15 spin-polarized electrons on Haldane's sphere at 2l = 26 with Coulomb repulsion in the n = 1 level

N = 15 spin-polarized electrons share the 27 orbitals of one Landau level on a sphere, a finite shell with l = 13. That is the value 2l = (5/3) N + 1 of Jain's ν = 3/5 state. With n_m the number of pairs of angular momentum 2l − m (m odd), and Haldane's pseudopotentials V_m as coefficients,
H = 0.4602 n₁ + 0.3595 n₃ + 0.2699 n₅ + 0.2297 n₇ + 0.2058 n₉ + 0.1898 n₁₁ + 0.1785 n₁₃ + 0.1702 n₁₅ + 0.1641 n₁₇ + 0.1596 n₁₉ + 0.1564 n₂₁ + 0.1543 n₂₃ + 0.1532 n₂₅.
These are the rounded values for 1/r (in units of e²/εℓ) in the n = 1 Landau level, with r the chord in magnetic lengths ℓ and radius √12. There is no neutralizing background. Bound the ground-state energy E.

Bounds are rounded outwards (lower ones down, upper ones up), and the certificate's constant down. Gaps come from the printed numbers.

The 13 numbers n_m ≥ 0 sum to 105. Spread evenly over the pair states they give 27.379, the mean energy of all 1.7×10⁷ states. The occupations 001111111100000000111111100 of the L_z orbitals give E ≤ 26.557. An unrestricted determinant (0.1 s) gives E ≤ 26.498. The best vector in 332,578 occupation states (150 s) gives E ≤ 26.362. Gaps to the best upper bound are given as shares of the 1.017 gained below that mean.

Minimizing ⟨H⟩ over mean n_m, under conditions that every state obeys, bounds E from below. The rank-k density multipole has the square G_k = 15 + 2 Σ R_k(m) n_m ≥ 0, where the 6j symbol in R_k(m) = 27(−1)^m{13 13 26−m; 13 13 k} makes it a polynomial in x = (26 − m)(27 − m)/364 − 1: R₁ = x, R₂ = (1092 x² + 3 x − 364)/725. The twelve holes form h_m = n_m − (1/9) w_m ≥ 0 pairs in a channel of w_m states, so n₁ ≥ 17/3, n₃ ≥ 47/9, n₅ ≥ 43/9 and so on.
With G₁ alone, the minimum 22.694 has n₇ ≈ 45.41 and n₉ ≈ 59.59, where R₁ ≈ 0.044, −0.159 and G₁ = 0. Dually, with rounded multipliers, every V_m ≥ 0.2245 + 0.1176 R₁, and Σ R_k n_m ≥ −7.5, so E ≥ 105·0.2245 − 7.5·0.1176 ≥ 22.690.
With G₁ and G₂ alone, the minimum 24.745 has n₅ ≈ 64.36, n₇ ≈ 15.01 and n₂₅ ≈ 25.63, where R₂ ≈ −0.392, −0.499, 0.984 and G₁ = G₂ = 0. Dually, again with rounded multipliers, every V_m ≥ 0.2504 + 0.1523 R₁ + 0.0550 R₂, so E ≥ 105·0.2504 − 7.5·0.2073 ≥ 24.737.
With G₁, …, G₃ alone, the minimum 25.891 has n₁ ≈ 10.47, n₅ ≈ 50.80, n₁₅ ≈ 30.44 and n₁₇ ≈ 13.29, where R₃ ≈ 0.049, −0.364, 0.314, 0.068 and G₁ = G₂ = G₃ = 0.
With G₁, …, G₄ alone, the minimum 25.943 has n₁ ≈ 11.82, n₅ ≈ 42.10, n₇ ≈ 8.73, n₁₅ ≈ 38.11 and n₂₅ ≈ 4.24, where R₄ ≈ −0.256, 0.111, 0.370, −0.430, 0.945 and G₁ = G₂ = G₃ = G₄ = 0.
Each row gives the bound, and the multipole that its minimum violates most, both from unrounded n_m.
conditions | E ≥ | gap | worst multipole | time
G_k, k ≤ 1 | 22.694 | 361% | G₂ = −86 | <1 ms
G_k, k ≤ 2 | 24.745 | 159% | G₃ = −84 | 1 ms
G_k, k ≤ 3 | 25.891 | 46% | G₇ = −36 | 2 ms
G_k, k ≤ 4 | 25.943 | 41% | G₇ = −48 | 2 ms
G_k, k ≤ 5 | 25.943 | 41% | G₇ = −48 | 2 ms
G_k, k ≤ 6 | 25.943 | 41% | G₇ = −48 | 3 ms
G_k, k ≤ 8 | 26.037 | 32% | G₁₄ = −21 | 4 ms
G_k, k ≤ 10 | 26.070 | 29% | G₁₃ = −22 | 7 ms
G_k, k ≤ 12 | 26.070 | 29% | G₁₃ = −22 | 7 ms
G_k, k ≤ 16 | 26.093 | 26% | G₁₉ = −0.28 | 20 ms
G_k, k ≤ 20 | 26.094 | 26% | all ≥ 0 | 20 ms
all G_k, holes | 26.103 | 25% | all ≥ 0 | 30 ms
Onsager's choice, subtracting the potential's own multipole expansion, gives 24.864 (gap 147%).

A rounded certificate for the full linear program subtracts
0.09569 G₁ + 0.0485 G₂ + 0.01423 G₃ + 0.00333 G₆ + 0.00362 G₇ + 0.00145 G₈ + 0.00121 G₁₃ + 0.00336 G₁₄ + 0.00365 G₁₅ + 0.00168 G₁₆ + 0.00578 h₃ + 0.00019 h₂₃
from H, leaving the constant −2.620468 and pair energies ≥ 0.273559. So E ≥ 105·0.273559 − 2.620468 ≥ 26.103. The best trial state's excess of 0.259 over that sits, by unrounded values, in G₂ (20%), G₃ (18%), h₃ (13%), G₇ (10%), G₆ (9%) and G₁₄ (9%), with the other 21% in smaller terms.

For cubic O, O†O + OO† has no three-body part, so it constrains the n_m too. Its positivity for O = a†a†a† (T1: 35 blocks up to 5×5, 0.1 s) gives 26.183 (gap 18%). Adding O = a†a†a (T2: 39 blocks up to 13×13, 0.3 s) gives 26.285 (gap 7.6%). In all, 26.285 ≤ E ≤ 26.362, with the lower bound from the run with T2, whose own certificate isn't printed.

The mean n_m for m ≤ 19 at each optimum, and the structure factor from all the unrounded n_m (uncertified):
m | x | spread evenly | linear program | + T1, T2 | best trial
1 | 0.79 | 15.26 | 11.87 | 12.02 | 12.14
3 | 0.52 | 14.06 | 5.22 | 9.64 | 11.17
5 | 0.27 | 12.86 | 28.89 | 18.41 | 15.09
7 | 0.04 | 11.67 | 9.84 | 14.16 | 14.53
9 | −0.16 | 10.47 | 10.56 | 11.14 | 12.49
11 | −0.34 | 9.27 | 6.11 | 8.65 | 9.40
13 | −0.50 | 8.08 | 3.62 | 6.92 | 7.06
15 | −0.64 | 6.88 | 9.10 | 6.09 | 5.53
17 | −0.75 | 5.68 | 7.63 | 5.56 | 4.89
19 | −0.85 | 4.49 | 8.53 | 4.77 | 4.52
G_k/15 for k = 1, …, 12, linear program: 0, 0, 0, 0.82, 2.08, 0, 0, 0, 0.37, 1.54, 1.47, 0.94.
+ T1, T2: 0.00, 0.04, 0.14, 1.20, 0.86, 0.43, 0.27, 0.41, 0.63, 0.84, 0.81, 0.66.
Best trial: 0.00, 0.07, 0.22, 1.27, 0.51, 0.47, 0.47, 0.54, 0.59, 0.66, 0.64, 0.61.

Adding ⟨H⟩ ≤ 26.362 and extremizing each quantity proves that every ground state has 9.01 ≤ ⟨n₁⟩ ≤ 13.79, 7.57 ≤ ⟨n₃⟩ ≤ 17.04, 3.83 ≤ ⟨G₄⟩ ≤ 25.80 and G₁ ≤ 0.817. As L(L + 1) = 182 G₁, its angular momentum is L ≤ 11, out of a possible 90.